Bounds on the spin states of a square-planar d³ complex

The cluster has seven orbitals and seven electrons, with model parameters in eV:
- ion A: orbitals xz, yz, xy, z² and x²−y² at ε = −3.6, with x²−y² raised by 0.5; U = 4, J = 0.6
- ligand L: orbitals z² and x²−y² at ε = 0; no interaction
Each atom has Σ εᵢnᵢ + U Σ nᵢ↑nᵢ↓, plus Kanamori's (U − 5J/2)nᵢnⱼ − 2J Sᵢ·Sⱼ + J(c†ᵢ↑c†ᵢ↓cⱼ↓cⱼ↑ + h.c.) for each pair of its orbitals. The hopping −t Σσ (c†ᵢσ cⱼσ + h.c.) has t = 1.5 for A(z²)–L(z²); t = 2.55 for A(x²−y²)–L(x²−y²). Ligand orbitals are named after the d orbitals whose symmetry they share.

E(S) is this finite model's lowest energy with total spin S, measured from −4.2 eV, the rounded minimum without hopping. Which spin is lowest, and how much of the Hilbert space does a proof need?

Bounds are rounded outwards (lower ones down, upper ones up, after a tiny safety margin that can shift even round values). Differences and percentages come from the printed numbers.

Write n(s) for an atom with n electrons and spin s. The atomic multiplets used below are
- A: 3(3/2) at −4.2; 3(1/2) at −2.4 and −1.744; 4(2) at −1.2 and −0.7; 4(1) at 1.2, 1.7 and 1.728; 4(0) at 2.4 and 2.9; 5(5/2) at 4.5; 5(3/2) at 7.5; 5(1/2) at 10.681
- L: 0 for any filling

Sort the states of spin S into classes by the multiplet on each atom. If a state's parts have lengths xₖ, then ⟨H⟩ ≥ Σ fₖxₖ² − 2Σ τₖₗxₖxₗ, where fₖ is class k's atomic energy and τₖₗ, for l < k, is the norm of the hopping between two classes. So this comparison matrix's lowest eigenvalue bounds E(S) from below. H also conserves the parity of the electron count in each of {A(z²), L(z²)}, {A(x²−y²), L(x²−y²)}, A(xz), A(yz) and A(xy), so each parity sector can have its own matrix, and E(S) is at least the least of their bounds. Numerically a lowest state lies in (even, even, odd, even, even) for S = 1/2 and (even, even, odd, odd, odd) for S = 3/2 and 5/2. There the matrix has 36 classes for S = 1/2, 16 classes for S = 3/2 and seven classes for S = 5/2, of which the table lists the main ones.

class | A L | f | τ to earlier rows, S = 1/2 | τ to earlier rows, S = 3/2 | τ to earlier rows, S = 5/2 | x² at the bound, S = 3/2 | true weight
1 | 3(3/2) 4(0) | 0 | no such state | – | no such state | 0.517 | 0.588
2 | 3(1/2) 4(0) | 1.8 | – | no such state | no such state | – | –
3 | 3(1/2) 4(0) | 2.456 | – | no such state | no such state | – | –
4 | 4(2) 3(1/2) | 3 | no such state | 1.68 to 1 | – | 0.120 | 0.100
5 | 4(2) 3(1/2) | 3.5 | no such state | 2.85 to 1 | – | 0.179 | 0.180
6 | 4(1) 3(1/2) | 5.4 | 1.84 to 2 | 1.30 to 1 | no such state | 0.037 | 0.025
7 | 4(1) 3(1/2) | 5.9 | 3.12 to 2 | 2.21 to 1 | no such state | 0.059 | 0.055
8 | 4(1) 3(1/2) | 5.928 | 0.832 to 2, 1.63 to 3 | no such state | no such state | – | –
9 | 4(0) 3(1/2) | 6.6 | 1.06 to 2 | no such state | no such state | – | –
10 | 4(0) 3(1/2) | 7.1 | 1.80 to 2 | no such state | no such state | – | –
11 | 5(5/2) 2(0) | 8.7 | no such state | no such state | 1.80 to 4, 1.06 to 5 | – | –
12 | 5(5/2) 2(1) | 8.7 | no such state | 2.79 to 4, 1.64 to 5 | 2.13 to 4, 1.25 to 5 | 0.023 | 0.020
13 | 5(3/2) 2(1) | 11.7 | 2.94 to 6, 1.73 to 7 | 1.40 to 4, 0.822 to 5, 2.33 to 6, 1.37 to 7 | 2.28 to 4, 1.34 to 5 | 0.014 | 0.006
14 | 5(1/2) 2(0) | 14.881 | 0.779 to 6, 2.83 to 7, 0.490 to 8, 0.450 to 9, 1.63 to 10 | no such state | no such state | – | –
the rest | … | … | … | … | … | 0.051 | 0.026

With their entries unrounded, the whole matrices' lowest eigenvalues are at least −2.136, −3.575 and 0.892. Next, keep all states below a cut in f. Alone they give an upper bound. Keeping their coupling to the rest, whose own block is replaced by floors from its comparison matrix, gives a lower bound. For S = 3/2 the cuts keep 10, 10, 90, 111 and 277 of 392 states. The last row is a verified diagonalization, and the others took 4.5 s in all.

method | E(1/2) | E(3/2) | E(5/2)
classes by charge alone | ≥ −1.689 | ≥ −3.803 | ≥ 1.116
classes by multiplet | ≥ −4.339 | ≥ −4.917 | ≥ −0.101
classes by multiplet and parity | ≥ −2.136 | ≥ −3.575 | ≥ 0.892
cut at 1 eV | ≥ −2.136 | [−3.575, 0.001] | ≥ 0.892
cut at 3 eV | [−2.136, 1.801] | [−3.575, 0.001] | ≥ 0.892
cut at 6 eV | [−2.053, −0.348] | [−3.482, −2.613] | [1.058, 3.001]
cut at 10 eV | [−1.494, −0.773] | [−3.291, −2.792] | [1.293, 1.851]
cut at 16 eV | [−1.367, −1.304] | [−3.222, −3.167] | [1.308, 1.422]
all states | [−1.3464, −1.3463] | [−3.2120, −3.2119] | [1.3080, 1.3081]

For S = 3/2 the multiplet bound in the sector shown misses the last row's upper end by 0.3631 eV, or 11% of |E(3/2)|, which measures the gain from hopping. Making the true state's couplings between classes all negative changes nothing, so the slack comes from its parts not attaining the norms and floors. Finer classes needn't help: for S = 1/2, 3/2 and 5/2, splitting the charge classes by multiplet lowers the bound. The ground state is a quartet, as the same diagonalization puts the spins not shown at or above 8.69 eV, and the doublet is 1865.5 to 1865.7 meV higher. Given its upper bound, the rows down to classes by charge alone already exclude the other spins shown.

With every hopping scaled, the bound by multiplet and parity and a numerical eigenvector give these brackets.

factor | E(1/2) | E(3/2) | E(5/2) | width/|E(3/2)|
0.25 | [1.523, 1.548] | [−0.2693, −0.2655] | [2.8697, 2.8786] | 1.4%
0.5 | [0.722, 0.859] | [−1.023, −0.978] | [2.446, 2.531] | 4.6%
1.5 | [−6.070, −4.162] | [−7.001, −6.036] | [−1.203, −0.369] | 16%
2 | [−10.564, −7.318] | [−10.917, −9.191] | [−3.584, −2.313] | 19%